Stretching zero-point energy of 1-methyl-1,2,3-triazole

Consider the 5 bonds to hydrogen of 1-methyl-1,2,3-triazole (SMILES Cn1ccnn1), leaving out all other motion: 1 is C–H (1.098 Å, a = 1.92 Å⁻¹); 2 and 3 are C–H (1.100 Å, a = 1.93 Å⁻¹); 4 is C–H (1.088 Å, a = 1.89 Å⁻¹); 5 is C–H (1.087 Å, a = 1.89 Å⁻¹). With Δrᵢ a bond's extension and aᵢ its Morse parameter, let xᵢ = aᵢΔrᵢ ∈ ℝ, pᵢ = −i∂/∂xᵢ and yᵢ = 1 − exp(−xᵢ). Wilson's kinetic matrix and B3LYP/def2-SVP force constants, rounded and without couplings under 0.4%, give symmetric matrices g and f. In cm⁻¹, H = p·gp + y·fy, with

p·gp = 66.8p₁² + 67.5(p₂² + p₃²) + 64.8(p₄² + p₅²) − 3.4(p₁p₂ + p₁p₃ + p₂p₃),
y·fy = 37300y₁² + 36200(y₂² + y₃²) + 41100y₄² + 41500y₅² + 420y₂y₃.

Bound its lowest eigenvalue E. All claims are about this model, not about experiment.

Bounds, including any figure marked "at least", are rounded outwards (lower ones down, upper ones up); within lower bounds, ε and d·η/2 are rounded up, and the bonds' energies down, while the full N is shrunk slightly. The percentages below come from the printed numbers.

Uncoupled, each bond would be a Morse oscillator with energy √(gᵢᵢfᵢᵢ) − gᵢᵢ/4, in all 1561.7930 + 2·1546.2949 + 1615.7559 + 1623.6780 = 7893.8167. Since |2gᵢⱼpᵢpⱼ| ≤ ε(gᵢᵢpᵢ² + gⱼⱼpⱼ²) for ε = |gᵢⱼ|/√(gᵢᵢgⱼⱼ), and likewise for f, paying for the cross terms leaves the shares (0.948, 0.948, 0.948, 1, 1) of the gᵢᵢ and (1, 0.994, 0.994, 1, 1) of the fᵢᵢ. So E ≥ 1521.07 + 2·1501.41 + 1615.75 + 1623.67 = 7763.31, and with one quantum in bond 2 the next level is at least 10670.15.

Completing a square with any vector field F(x) gives p·gp ≥ div F − F·g⁻¹F. Take F = N(y − η) for a matrix N with diagonal d, so that div F = Σdᵢ(1 − yᵢ), and put η = f⁻¹d/2. What remains is a quadratic form, and

E ≥ tr N − d·η/2 whenever f − Nᵀg⁻¹N ⪰ 0.

For N = diag(1538.1, 1527.5, 1527.5, 1631.9, 1639.8) that matrix has the pivots 1840, 1140, 5.20, 2.81, 3.95, and E ≥ 7864.8 − 80.30. The choice N = √(gf) makes the matrix vanish. Its trace is half the sum of the harmonic frequencies 3061.4, 3156.3, 3190.3, 3263.9, 3279.8, which before their rounding is at least 7975.7772. It has d = (1578.24, 1562.85, 1562.85, 1631.96, 1639.88) and η = (0.0212, 0.0215, 0.0215, 0.0199, 0.0198), whose unrounded values give d·η/2 ≤ 82.6364. A rounded version that passes the test exactly is N = [1578.23, −19.8, −19.8, 0, 0; −20.29, 1562.85, −15.28, 0, 0; −20.29, −15.28, 1562.85, 0, 0; 0, 0, 0, 1631.95, 0; 0, 0, 0, 0, 1639.87], which gives 7893.114.

From above, take the product of exp(−bᵢ(1 − mᵢ)xᵢ + bᵢyᵢ), with b = (23.63, 23.16, 23.16, 25.18, 25.31) and means ⟨y⟩ = m = (0.0212, 0.0215, 0.0215, 0.0199, 0.0198). Its energy is 3905.603 (kinetic) + 3905.438 (variances) + 82.971 (m·fm). Ritz's method multiplies it by polynomials in y. Each distance below is to the best opposite bound, 7893.147336 or 7893.147337, relative to the anharmonic correction 82.6364.

method | bound | distance | time
N diagonal | ≥ 7784.50 | 131% | 30 ms
N on bonds that meet (11 entries) | ≥ 7893.1408 | 0.0079% | 30 ms
N full (25 entries) | ≥ 7893.1408 | 0.0079% | 4 ms
degree 0 (1 function) | ≤ 7894.02 | 1.1% | 30 ms
degree 2 (21 functions) | ≤ 7893.161 | 0.017% | 30 ms
degree 4 (126 functions) | ≤ 7893.147357 | 2.5×10⁻⁵% | 50 ms
degree 6 (462 functions) | ≤ 7893.147337 | 1.2×10⁻⁶% | 50 ms

Temple's inequality, with the variance 0.001208 at degree 6 and the next level's bound 10670.15, gives E ≥ 7893.147336. That beats the full N. So 7893.147336 ≤ E ≤ 7893.147337 for 1-methyl-1,2,3-triazole, and the uncoupled value is too high by at least 0.66.

Forcing some entries of N to zero, and maximizing its trace again, shows what the 5 kinds of pair with the largest |NᵢⱼNⱼᵢ| are worth; the loss is the fall in the lower bound. Couplings are relative to the geometric mean of the diagonal, and the correlation of the y's is the Ritz state's.

pairs | bonds | in g | in f | correlation | loss
(1,2) (1,3) | C–H, C–H | −0.025 | 0 | −0.013 | 55
(2,3) | C–H, C–H | −0.025 | 0.006 | −0.015 | 30
(1,4) | C–H, C–H | 0 | 0 | 0.000 | <0.3
(1,5) | C–H, C–H | 0 | 0 | 0.000 | <0.3
(2,4) (3,4) | C–H, C–H | 0 | 0 | 0.000 | <0.3

For other masses, recalculate the full N, and the Ritz value at degree 6 with b and m adapted to the new g. A deuteron on bond 1 makes g₁₁ = 35.99 and 7480.6904 ≤ E ≤ 7480.6982. A deuteron on bond 2 makes g₂₂ = 36.37 and 7484.8269 ≤ E ≤ 7484.8346. A deuteron on bond 4 makes g₄₄ = 34.95 and 7467.1653 ≤ E ≤ 7467.1718. A deuteron on bond 5 makes g₅₅ = 34.95 and 7465.0613 ≤ E ≤ 7465.0678. In this model deuterium therefore prefers bond 5 (C–H), by at least 2.0 cm⁻¹.

Gaps and ratios use the printed bounds unless stated. Intermediate decimals and uncertified values are each rounded from full precision. The final lower bound is from Temple's inequality. The rounded N that is printed proves less.